Covering a molecule with small reduced density matrices: 12 electrons in 8 orbitals of the anion [S-]SS with its S2–S3 bond stretched to 2.80 Å

The anion HS₃⁻ (SMILES [S-]SS, with its heavy atoms numbered from the left), with its S2–S3 bond stretched from 2.16 to 2.80 Å. Bond lengths in Å: S1–S2 1.98. We keep 12 electrons in 8 atom-centred combinations of RHF/def2-SVP orbitals, and freeze the other 38. They are 1 = sp(S1→S2), 2 = sp(S2→S1), 3 = s(S3), 4 = p(S1), 5 = p(S2), 6 = p′(S2), 7 = p(S3), 8 = p(S3→S2).

H = Σ h_pq E_pq + ½ Σ (pq|rs)(E_pq E_rs − δ_qr E_ps), where E_pq = a_p†a_q + b_p†b_q, and a and b annihilate up and down electrons. Our bounds are for this finite model, defined by these rounded integrals, with h_pq = h_qp, (pq|rs) = (qp|rs) = (rs|pq) and all others zero. Repulsion integrals under 3 were replaced by their mean field. All energies are in millihartree.
h11 = −3003, h22 = −3517, h33 = −3511, h44 = −2636, h55 = −3354, h66 = −3199, h77 = −3110, h88 = −3312, h12 = −430, h13 = −7, h14 = 12, h15 = 14, h17 = −5, h18 = −14, h23 = 13, h24 = 25, h25 = 65, h27 = 8, h28 = 10, h34 = −3, h35 = 14, h36 = 8, h37 = 17, h38 = −265, h45 = −95, h47 = −7, h48 = 9, h56 = 1, h57 = −3, h58 = 82, h67 = −3, h68 = −1, h78 = 11
(11|11) = 577, (11|22) = 377, (11|33) = 132, (11|44) = 452, (11|55) = 285, (11|66) = 283, (11|77) = 138, (11|88) = 153, (22|22) = 591, (22|33) = 167, (22|44) = 292, (22|55) = 461, (22|66) = 454, (22|77) = 174, (22|88) = 203, (33|33) = 555, (33|44) = 126, (33|55) = 190, (33|66) = 170, (33|77) = 454, (33|88) = 445, (44|44) = 471, (44|55) = 244, (44|66) = 237, (44|77) = 132, (44|88) = 143, (55|55) = 495, (55|66) = 430, (55|77) = 197, (55|88) = 239, (66|66) = 478, (66|77) = 176, (66|88) = 206, (77|77) = 464, (77|88) = 419, (88|88) = 495
(12|12) = 19, (14|14) = 41, (15|15) = 3, (16|16) = 3, (24|24) = 4, (25|25) = 42, (26|26) = 39, (37|37) = 87, (38|38) = 76, (45|45) = 4, (56|56) = 29, (58|58) = 6, (78|78) = 30
(11|12) = 38, (11|14) = 3, (11|15) = 5, (11|18) = −3, (11|25) = −3, (11|27) = 4, (11|35) = 6, (11|37) = −6, (11|38) = 15, (11|45) = 10, (11|58) = 4, (11|78) = −4, (22|12) = 41, (22|24) = −3, (22|25) = −8, (22|27) = 6, (22|35) = 11, (22|38) = 26, (22|45) = 10, (22|58) = 8, (33|14) = −4, (33|15) = −4, (33|24) = −4, (33|25) = −4, (33|35) = −7, (33|38) = −16, (33|48) = −4, (33|58) = 4, (44|12) = 13, (44|14) = 5, (44|15) = 5, (44|35) = 4, (44|37) = −7, (44|38) = 13, (44|45) = 3, (44|78) = −5, (55|12) = 13, (55|24) = −4, (55|25) = −10, (55|35) = 10, (55|38) = 34, (66|12) = 12, (66|35) = 9, (66|38) = 26, (66|58) = 3, (77|14) = −5, (77|15) = −4, (77|24) = −5, (77|25) = −5, (77|35) = −5, (77|38) = 12, (77|48) = −3, (88|14) = −5, (88|15) = −5, (88|24) = −6, (88|25) = −6, (88|28) = −4, (88|35) = −5, (88|38) = 42, (88|45) = −3, (88|48) = −3, (88|58) = −10
(12|45) = 6, (14|15) = 6, (14|24) = 3, (14|25) = 12, (24|25) = 8, (25|28) = 4, (25|37) = 3, (25|58) = 3, (25|78) = 3, (26|56) = −3, (35|38) = 5, (37|78) = 15, (38|58) = −9

We want to raise a lower bound on the energy E of the lowest singlet by treating small clusters of orbitals exactly. Which clusters should they be, and how much does it matter that they agree where they overlap? The variational 2-RDM (two-electron reduced density matrix) lower bound, or bootstrap, is a semidefinite program. Its unknowns are the one- and two-body moments (expectation values), and it minimizes ⟨H⟩ under conditions that the true state meets. The moments that it finds, the minimizer, need not be those of any state. They can be taken real, and averaged over spin rotations. We start with the sum rules ⟨N⟩ = 12, ⟨E_pq N⟩ = 12⟨E_pq⟩ and ⟨S²⟩ = 0, and with ⟨O†O⟩ ≥ 0 for every O that removes two electrons (the P condition), adds two (Q) or moves one (G). At each step we try several further conditions, and keep the cheapest that gains at least nine tenths as much as the best.

For orbital 1, say, α1 = a1†a1, β1 = b1†b1, α1′ = 1 − α1, n1 = E11, m1 = 2 − n1, q1 = n1 − 1, S1 is its spin, and z1 and s1 project on zero and single occupation. A configuration lists the number of electrons in each orbital. The upper bound comes from a trial state, here the lowest singlet eigenvector, at −21680.505. Its main configurations, with their weights rounded down, are 11221221 17.3%, 11211222 15.7%, 11212221 11.1%, 11220222 9.1%, 02221221 8.9%, 20211222 6.5%. Numbers are computed in floating point unless they are called proved. Proved bounds are rounded outwards. Unproved energies and gains can be off by 1 in their last digit, as we round them so that they add up. Working uses the printed numbers, an expectation value given without working uses the unrounded moments, and a 0 may be a small number rounded.

Step 1. P, Q and G give −21682.387, which leaves a gap of 1.882. We show a few of the moments, rounded, in units of 10⁻⁴. We mostly pick ones that differ a lot from the trial state's, or that a test below depends on.
moment | meaning | trial state | minimizer
m6 | holes in p′(S2) | 35 | 69
S1·S4 | spin correlation of sp(S1→S2) and p(S1) | 107 | 154
S1·S5 | spin correlation of sp(S1→S2) and p(S2) | −133 | −166
S2·S5 | spin correlation of sp(S2→S1) and p(S2) | 114 | 149
S4·S5 | spin correlation of p(S1) and p(S2) | −2065 | −2138
E21² | a pair from sp(S1→S2) to sp(S2→S1) | 4097 | 4041
E26² | a pair from p′(S2) to sp(S2→S1) | −216 | −408
Against the trial state, the minimizer changes the terms of H that move no electrons by −3.90. Among the others, it saves most on moving a pair from p′(S2) to sp(S2→S1) (−0.75).

Erdahl's T1 condition is ⟨O†O + OO†⟩ ≥ 0 for any sum O of products of three annihilators. The three-body terms cancel. T2 is like T1, but for products of a creator followed by two annihilators. The negative eigenvalues of the whole T1 matrix, over spin orbitals, add up to −231 in those units, with most weight on products of the orbitals 124 (20%), 244 (7%), 458 (7%) and 488 (6%). Those of T2 add up to −2839, led by 5†24 (4%), 4†56 (2%), 8†24 (2%) and 4†15 (2%).

We can ask that a few orbitals have a positive reduced density matrix, with only the electron numbers and spins that the other orbitals can complete. Its higher moments are new unknowns, shared with any other condition on those orbitals.
A condition's cost is its number of Lagrange multipliers: one for an equation or inequality, and r(r + 1)/2 for each spin block with r rows, which makes 6304 for P, Q and G. Its least eigenvalue is that of its matrix at the current minimizer, in the moments' units, with a row for each distinct product of operators. Its gain is the rise in the bound when we add it and solve again. A density matrix has a row for each allowed state. Higher moments are chosen to make the least eigenvalue as large as possible, even where kept conditions share them.
We rank the small sets of orbitals by an estimate of their gain, and try the leading ones and a few others. Once we have kept two sets of four orbitals, we rank only sets of three, and try a set of four only if a test points to it or it was a runner-up in the last step.
condition | cost | least eigenvalue | gain
density matrix of {1,2,4} | 91 | −1.2 | 0.152
density matrix of {3,6,8} | 91 | 0 | 0.000
density matrix of {4,5,6} | 91 | −2.1 | 0.169
density matrix of {4,6,8} | 91 | −1.6 | 0.087
density matrix of {1,2,4,5} | 507 | −2.3 | 1.189
density matrix of {1,4,5,8} | 507 | −1.5 | 0.573
We keep the density matrix of {1,2,4,5}, and the gap falls to 0.693.

T2′ extends T2 by letting each of its two squares add its own single annihilators, on any of the same orbitals, to O. Braces limit O to some orbitals. Doublet or quartet limits O to that spin. An independent density matrix keeps its higher moments to itself, which matters only if it has two or more orbitals in common with another.
How much of that density matrix was needed? Each of these follows from it, and is tried in its place.
condition | cost | least eigenvalue | gain | part of its gain
T1 on {1,2,4,5} | 220 | −11 | 0.035 | 3%
quartet T2 on {1,2,4,5} | 300 | −14 | 0.081 | 7%
density matrices of {1,2,4}, {1,2,5}, {1,4,5} and {2,4,5} | 364 | −2.3 | 0.636 | 53%
independent density matrices of {1,2,4}, {1,2,5}, {1,4,5} and {2,4,5} | 364 | – | 0.488 | 41%
T2′ on {1,2,4,5} | 2928 | −47 | 0.658 | 55%
T1 on {1,2,4,5} plus T2′ on {1,2,4,5} | 3148 | – | 0.658 | 55%

Step 2. The unit is now 10⁻⁵.
moment | meaning | trial state | minimizer
z6 | p′(S2) empty | 174 | 231
S1·S8 | spin correlation of sp(S1→S2) and p(S3→S2) | −40 | 97
S2·S6 | spin correlation of sp(S2→S1) and p′(S2) | 0 | 9
S2·S8 | spin correlation of sp(S2→S1) and p(S3→S2) | −81 | −195
E26² | a pair from p′(S2) to sp(S2→S1) | −2156 | −2764

To find the numbered tests, we scan thousands of simple inequalities at the minimizer, and pick a few that it breaks, favouring short ones with a large estimated gain.

(1) W = S6·S8 − 2 S2·S6 vanishes unless p′(S2) has an unpaired electron. If only orbital 8 has one too, W ≥ −¾, and if only 2 has, W ≥ −½. If both have, W is −¼ in the quartet and ¼ ± ½√7 in the doublets. So, rounding down, W ≥ −(9/8) s6.
⟨(9/8) s6 + S6·S8 − 2 S2·S6⟩ = (9/8)(8) + (−18) − 2(9) = −27, which is impossible. The trial state gives 0.8.

(2) X = β6′ + α8 − α6′ takes integer values, so X(X − 1) ≥ 0.
⟨½X(X − 1)⟩ = ⟨α6′ − α6′β6′ − α6′α8 + β6′α8⟩ = 235 − 231 − 226 + 214 = −8, which is impossible. The trial state gives 0.2.

condition | cost | least eigenvalue | gain if independent | gain
density matrix of {6,8} | 15 | −2.0 | – | 0.002
density matrix of {1,2,6} | 91 | −2.5 | 0.009 | 0.009
density matrix of {2,6,8} | 91 | −1.2 | – | 0.008
density matrix of {3,5,6} | 91 | −0.30 | – | 0.001
density matrix of {4,5,6} | 91 | −5.4 | 0.035 | 0.060
density matrix of {5,6,8} | 91 | −1.9 | – | 0.003
density matrix of {1,4,5,8} | 507 | −4.9 | 0.122 | 0.148
density matrix of {2,4,5,6} | 507 | −3.2 | 0.113 | 0.131
density matrix of {4,5,6,8} | 507 | −2.8 | 0.066 | 0.085
We keep the density matrix of {1,4,5,8}, and the gap falls to 0.545.

Step 3.
moment | meaning | trial state | minimizer
m6 | holes in p′(S2) | 349 | 462
z6 | p′(S2) empty | 174 | 226
q5m6 | excess electrons in p(S2) times holes in p′(S2) | 267 | 444
S2·S6 | spin correlation of sp(S2→S1) and p′(S2) | 0 | 13
E26² | a pair from p′(S2) to sp(S2→S1) | −2156 | −2712

The negative eigenvalues of T1 add up to −162, led by 122 (19%), 112 (10%), 124 (9%) and 127 (7%). Those of T2 add up to −6194, led by 5†24 (3%), 8†12 (3%), 8†15 (3%) and 8†24 (3%).

(3) The spin of sp(S2→S1) can couple to p′(S2) only while that holds one electron, and S2·S6 is −¾ in a singlet and ¼ in a triplet. So S2·S6 ≤ ¼ s6.
⟨¼ s6 − S2·S6⟩ = ¼(10) − 13 = −10.5, which is impossible. The trial state gives 0.4.

condition | cost | least eigenvalue | gain if independent | gain
density matrix of {2,6} | 15 | −5.4 | – | 0.010
density matrix of {1,2,6} | 91 | −4.5 | 0.028 | 0.029
density matrix of {1,5,6} | 91 | −1.3 | 0.015 | 0.073
density matrix of {2,3,6} | 91 | −1.6 | – | 0.010
density matrix of {2,6,8} | 91 | −1.7 | – | 0.011
density matrix of {4,5,6} | 91 | −3.9 | 0.022 | 0.040
density matrix of {2,4,5,6} | 507 | −2.3 | 0.080 | 0.099
The last addition has raised the gain of the density matrix of {1,2,6} from 0.009 to 0.029. We keep the density matrix of {2,4,5,6}, and the gap falls to 0.446.

Step 4.
moment | meaning | trial state | minimizer
m6 | holes in p′(S2) | 349 | 439
z6 | p′(S2) empty | 174 | 215
m6q8 | holes in p′(S2) times excess electrons in p(S3→S2) | 282 | 410
S1·S6 | spin correlation of sp(S1→S2) and p′(S2) | 0 | 11
E83 | an electron from s(S3) to p(S3→S2) | 1616 | 1673
Against the trial state, the minimizer changes the terms of H that move no electrons by −0.68. Among the others, it saves most on moving an electron from s(S3) to p(S3→S2) (−0.14), then a pair from p′(S2) to sp(S2→S1) (−0.13), then an electron from p(S3) to sp(S2→S1) (−0.06).

(4) The spin of sp(S1→S2) can couple to p′(S2) only while that holds one electron. So S1·S6 ≤ ¼ s6.
⟨¼ s6 − S1·S6⟩ = ¼(9) − 11 = −8.75, which is impossible. The trial state gives 0.4.

condition | cost | least eigenvalue | gain if independent | gain
density matrix of {1,6} | 15 | −4.3 | – | 0.005
density matrix of {1,2,6} | 91 | −2.8 | 0.021 | 0.023
density matrix of {1,3,6} | 91 | −1.3 | – | 0.005
density matrix of {1,4,6} | 91 | −1.3 | 0.006 | 0.020
density matrix of {1,5,6} | 91 | −1.3 | 0.006 | 0.010
The last addition has cut the gain of the density matrix of {1,5,6} from 0.073 to 0.010. We keep the density matrix of {1,2,6}, and the gap falls to 0.423.

In one more step we solve with 6 conditions, but the one that we would keep narrows the gap by only 2%. We stop without it.

These four additions cost 1612. Leaving out each addition in turn would lose 0.587, 0.128, 0.093 and 0.023. For comparison, P, Q and G would leave 1.357 with all of T1 at a cost of 15792, or 0.082 with all of T2′ at a cost of 164856.

For the conditions that we kept, the Lagrange multipliers write H as a constant plus terms with nonnegative expectation values (a sum-of-squares certificate, too long to print). Rounding them and the trial state, checking in exact arithmetic and rounding the result outwards proves −21680.929 ≤ E ≤ −21680.504.
Evaluating the certificate in the trial state shows where the remaining gap is, rounded so as to add up: 0.026 in P, 0.044 in Q, 0.228 in G, 0.065 in the density matrix of {1,2,4,5}, 0.036 in the density matrix of {1,4,5,8}, 0.019 in the density matrix of {2,4,5,6} and 0.005 in the density matrix of {1,2,6}.